Sturmian bounds for H₁₆¹⁵⁺ as a staggered heptagonal dumbbell

Nucleus 1 (charge 1) is at (0,0,0.5); nucleus 2 (charge 1) is at (0,0,−0.5); nuclei 3–9 (charge 1) are at height z = 1, 1.15 from the z axis, at azimuths 0°, 360/7°, …, 2160/7°; nuclei 10–16 (charge 1) are at height z = −1, 1.15 from the z axis, at azimuths 180/7°, 540/7°, …, 2340/7°. They are held fixed. An electron in ℝ³, at distances r₁, …, r₁₆ from them, has H = −½Δ − 1/r₁ − … − 1/r₁₆ in atomic units. We enclose its ground energy E.

Bounds are rounded outwards (lower ones down, upper ones up), and the ratios Mv/v up for E's lower bound and down for its upper one. Gaps and percentages of −E come from the printed bounds.

The point group D₇d makes the sites within {1,2} and {3–16} equivalent. The table gives the distances Rᵢⱼ, the potential of the other charges Zⱼ, and ⟨H⟩ (rounded up) in each nucleus's own 1s orbital. Distances, overlaps and matrices are shown rounded, but used unrounded.
site | to 1,2 | to 3–16 | Σ Zⱼ/Rᵢⱼ | 1s energy
1 | 1 | 1.25 (×7), 1.89 (×7) | 10.3 | −9.24
3 | 1.25, 1.89 | 0.998 (×2), 1.80 (×2), 2.06 (×2), 2.24 (×2), 2.46 (×2), 2.88 (×2), 3.05 | 8.14 | −7.71
Site 1 gives E ≤ −9.24, and merging all 16 units of charge gives E ≥ −128.

In the inner product of −½Δ + k²/2, k/rᵢ = Σₙ Pᵢₙ/n, where Pᵢₙ projects on the n² Sturmians of shell n about site i (hydrogen orbitals, all with exponent k). So H ≥ −k²/2 exactly when K = Σ ZᵢPᵢₙ/n is at most k (Birman–Schwinger). Past shell N, replacing 1/n by 1/(N+1) raises K and gives a lower bound on E, while replacing it by 0 gives an upper bound. As Σₙ Pᵢₙ = 1, either leaves a finite matrix.

For N = 1, K ≤ 8 + ½Σ ZᵢPᵢ₁, and that sum's nonzero eigenvalues are those of Mᵢⱼ = S(Rᵢⱼ)Zⱼ, with the overlap S(R) = (1+kR)e^(−kR). For a positive v, the top one lies between the least and greatest (Mv)ᵢ/vᵢ (Collatz–Wielandt). At k = 8.6, S(0.998) = 0.0018, S(1) = 0.0018 and the rest are under 0.0005. With v = 1 the greatest ratio is 1.004. So K ≤ 8 + 1.004/2 ≤ 8.6, and E ≥ −36.98.
For the upper bound, K ≥ Σ ZᵢPᵢ₁. At k = 2.35, S(0.998) = 0.321, S(1) = 0.319, S(1.25) = 0.207, S(1.80) = 0.076, S(1.89) = 0.064, S(2.06) = 0.046, S(2.24) = 0.032, S(2.46) = 0.021, S(2.88) = 0.0089 and S(3.05) = 0.0063. Here are M, with its columns summed over equivalent sites, and a v:
M | 1,2 | 3–16 | v | Mv/v
1 | 1.319 | 1.899 | 3 | 2.585
3 | 0.271 | 2.016 | 2 | 2.422
So K reaches 2.422 ≥ 2.35, and E ≤ −2.76125.

More shells, with k tuned, give these bounds in interval arithmetic. Only functions invariant under D₇d are needed, as the ground state is positive.
N | functions | tail 16/(N+1) | lower | upper | gap/(−E) | time
1 | 2 | 8 | −36.2 | −2.8 | 315% | 40 ms
2 | 7 | 16/3 | −18.3 | −4.8 | 127% | 40 ms
3 | 16 | 4 | −12.6 | −6.7 | 56% | 50 ms
4 | 30 | 16/5 | −11.1 | −8.4 | 25% | 30 ms
6 | 77 | 16/7 | −10.63 | −10.36 | 2.5% | 50 ms
8 | 157 | 16/9 | −10.601 | −10.568 | 0.31% | 80 ms
12 | 457 | 16/13 | −10.5933 | −10.5856 | 0.073% | 0.5 s
16 | 1000 | 16/17 | −10.5917 | −10.5885 | 0.030% | 2.3 s
20 | 1862 | 16/21 | −10.5912 | −10.5896 | 0.015% | 11 s
From N = 12 to 20 the gap falls like N^−3.1. The upper bound passes site 1's −9.24 by N = 6. An uncertified Ritz calculation in 516 Gaussians gives −10.5897.

A cut only misprices the weight beyond it. Here, uncertified, are the N = 20 trial state's weights ⟨Pᵢₙ⟩ in percent, the Gaussians' ⟨1/rᵢ⟩ = −∂E/∂Zᵢ, and the same derivative of the N = 2 lower bound.
site | n=1 | 2 | 3 | 4 | 5 | 6 | n>6 | ⟨1/rᵢ⟩ | at N=2
1 | 21.5 | 33.8 | 26.4 | 13.8 | 3.8 | 0.3 | 0.4 | 1.33 | 2.42
3 | 1.3 | 6.0 | 16.7 | 27.9 | 27.1 | 14.8 | 6.2 | 0.660 | 2.16
So ⟨−½Δ⟩ ≈ −10.59 + 2×1.33 + 14×0.660 ≈ 1.3. Cutting only some sites from 12 shells to 2 drops the lower bound from −10.60 to −17.33 for {3–16} (64% of −E) and −10.70 for {1,2} (0.94%).

Multiplying every length by t, at N = 12, with the nuclear repulsion U ≥ 67.25/t:
t | E | gap/(−E) | E + U at least
0.25 | [−33.0983, −33.0939] | 0.013% | 235
0.5 | [−19.1516, −19.1464] | 0.027% | 115
0.75 | [−13.5984, −13.5921] | 0.046% | 76.0
1 | [−10.5933, −10.5856] | 0.073% | 56.6
1.25 | [−8.7044, −8.6950] | 0.11% | 45.0
1.5 | [−7.406, −7.394] | 0.16% | 37.4
2 | [−5.735, −5.716] | 0.33% | 27.8
E rises with t (Lieb–Simon), so each row's lower bound holds out to the next, starting from −128 at t = 0. That keeps E + U above hydrogen's −0.5 for all t ≤ 2.